Temple's bound for He₆H₂¹³⁺ as a piece of the triangular lattice

Nuclei 1–8, of charges 2, 1, 2, 2, 2, 2, 1, 2, are fixed in the xy plane at (0,0), (2,0), (3,1), (4,0), (5,1), (6,0), (7,1) and (9,1), with x in units of 0.4 and y in units of 0.4√3. An electron in ℝ³, at distances r₁, …, r₈ from them, has H = −½Δ − 2/r₁ − 1/r₂ − 2/r₃ − 2/r₄ − 2/r₅ − 2/r₆ − 1/r₇ − 2/r₈ in atomic units. We enclose its ground energy E from a trial function's mean ⟨H⟩ and variance σ².

Bounds are rounded outwards (lower ones down, upper ones up), and gaps come from the printed numbers. Each basis's ⟨H⟩ and Eckart's numerator are rounded up, and ρ and Eckart's denominator down.

The point group C₂h makes the sites within {1,8}, {2,7}, {3,6} and {4,5} equivalent. The distances, which the sums use unrounded, are
site | to 1 | to 2 | to 3 | to 4 | to 5 | to 6 | to 7 | to 8 | others' charge/distance, summed | ⟨H⟩ in its 1s orbital
1 | 0 | 0.8 | 1.39 | 1.6 | 2.12 | 2.4 | 2.88 | 3.67 | 6.61 | −8.45
2 | 0.8 | 0 | 0.8 | 0.8 | 1.39 | 1.6 | 2.12 | 2.88 | 11.4 | −8.76
3 | 1.39 | 0.8 | 0 | 0.8 | 0.8 | 1.39 | 1.6 | 2.4 | 10.6 | −11.9
4 | 1.6 | 0.8 | 0.8 | 0 | 0.8 | 0.8 | 1.39 | 2.12 | 11.7 | −12.7

The ground state has no node, so the group leaves it unchanged, and all trial functions below are invariant too. If ρ is at most the next level of that symmetry, then ⟨(H−E)(H−ρ)⟩ ≥ 0, so E ≥ ⟨H⟩ − σ²/(ρ − ⟨H⟩) once ⟨H⟩ < ρ. Birman–Schwinger with N Sturmian shells on each of the 8 sites and a bounded tail certifies these floors under the first three such levels:
N | lowest | second | third | time
2 | −19.5 | −18.1 | −17.6 | 20 ms
4 | −15.3 | −11.0 | −10.3 | 30 ms
6 | −14.7 | −9.94 | −8.91 | 90 ms
8 | −14.6 | −9.68 | −8.59 | 0.3 s
12 | −14.48 | −9.604 | −8.476 | 3.0 s
So take ρ = −9.61.

As a first trial function u, add up
−e^(−0.8rᵢ²) + 2e^(−6rᵢ²) for i = 2,7;
6e^(−6rᵢ²) for i = 3,6;
2e^(−0.8rᵢ²) + 10e^(−6rᵢ²) for i = 4,5.
With T = −½Δ and V = T − H, normalized u has ⟨T⟩ = 3.51, ⟨V⟩ = 17.51, ‖Tu‖² = 35.8, 2⟨Tu,Vu⟩ = 158.5 and ⟨V²⟩ = 335.8. So ⟨H⟩ is in [−14.01, −14.00] and σ² = ‖Hu‖² − ⟨H⟩² ≈ 35.8 − 158.5 + 335.8 − 196.2, from unrounded integrals, is at most 17.0, which gives E ≥ −14.01 − 17.0/4.39 ≥ −17.9.

Now give each site Gaussians with exponents 0.15×2.5ʲ, j = 0–31 for s, 1–10 for p, 1–6 for d and 2–4 for f, and keep their combinations of that symmetry; the interval integrals take 24 s. Temple uses the Ritz vector, and Lehmann's bound is Temple's maximized over the basis, which grows in j or in angular momentum, whichever gives the smaller σ². The split is the percentage of σ² within 0.05 of a site, from 0.05 to 0.5, and beyond 0.5 (uncertified).
basis | size | ⟨H⟩ | σ² ≤ | split | Temple | Lehmann | its gap/(−E)
s, j≤3 | 16 | −14.10 | 12.7 | 36/52/12 | −17.0 | −16.5 | 17%
s, j≤6 | 28 | −14.32 | 7.07 | 68/26/6 | −15.9 | −15.6 | 8.8%
s, j≤10 | 44 | −14.331 | 2.66 | 38/46/16 | −14.90 | −14.79 | 3.2%
sp, j≤10 | 124 | −14.462 | 1.09 | 92/7/1 | −14.69 | −14.67 | 1.4%
sp, j≤15 | 144 | −14.4628 | 0.202 | 58/34/8 | −14.505 | −14.496 | 0.23%
sp, j≤20 | 164 | −14.4628 | 0.104 | 19/66/15 | −14.485 | −14.478 | 0.11%
spd, j≤20 | 236 | −14.46467 | 0.0141 | 78/17/5 | −14.4676 | −14.4674 | 0.019%
spd, j≤25 | 256 | −14.464676 | 0.00477 | 35/49/16 | −14.46566 | −14.46540 | 0.0050%
spdf, j≤25 | 304 | −14.464706 | 0.00181 | 65/25/10 | −14.46508 | −14.46505 | 0.0024%
spdf, j≤31 | 328 | −14.464706 | 0.000786 | 20/56/24 | −14.46487 | −14.46484 | 0.00093%
In the last row Temple's bound is 0.000786/4.85 ≈ 0.00016 under ⟨H⟩, and beats the Sturmian floor −14.48.

Raising the top exponent from 1431 to 139698 divides σ² by 5.4 and lifts Temple's bound by 0.19, while the unrounded ⟨H⟩ moves by 2×10⁻⁵. A missing cusp costs variance in proportion to (charge × ψ)² at the site. The best ψ has |ψ| = 0.035 at {1,8}, |ψ| = 0.27 at {2,7}, |ψ| = 0.90 at {3,6} and |ψ| = 1.4 at {4,5}, which, counting every site, predicts shares of <1%, 1%, 29% and 70%; within 0.05 of the sites, the row sp, j≤10 has <1%, 1%, 29% and 70%. In the row sp, j≤20, Lehmann's vector cuts Temple's error, measured from −14.464706, 1.5-fold although only 98% of it is the wanted state; 2% is the last row's second Ritz state, at −9.58.

Leaving out some of the 328 functions moves the two unrounded bounds as follows:
left out | ⟨H⟩ rises by | Lehmann falls by
j>10 | 2.7×10⁻⁵ | 0.19
exponents up to 0.375 | 2.8×10⁻⁶ | 8.0×10⁻⁶
p | 0.0020 | 0.020
d | 0.0014 | 0.0096
f | 3.0×10⁻⁵ | 0.00035
those on {1,8} | 7.7×10⁻⁵ | 8.5×10⁻⁵
those on {2,7} | 0.0015 | 0.0035
those on {3,6} | 0.048 | 0.16
those on {4,5} | 0.13 | 0.12

The second level's floor from N = 2, −18.1, is under E itself and can't serve as ρ. With ρ = −11 from N = 4, Temple's last gap would be 0.00023 in place of 0.00016. Ignoring symmetry, ρ couldn't exceed the first excited level, about −11.76 (uncertified), which would widen the gap at least 1.7-fold. Lehmann's method with two levels under ρ = −8.48 gives E ≥ −14.46482. Its floor for the second level of this symmetry, with the second Ritz value, puts that level in [−9.58374, −9.58342], which is [4.88096, 4.88140] above E. By Eckart's inequality, at most (⟨H⟩ − E)/(ρ − E) ≤ 0.00012/4.85 ≤ 2.5×10⁻⁵ of the last Ritz vector's squared norm lies outside the true state. Altogether −14.46482 ≤ E ≤ −14.464706.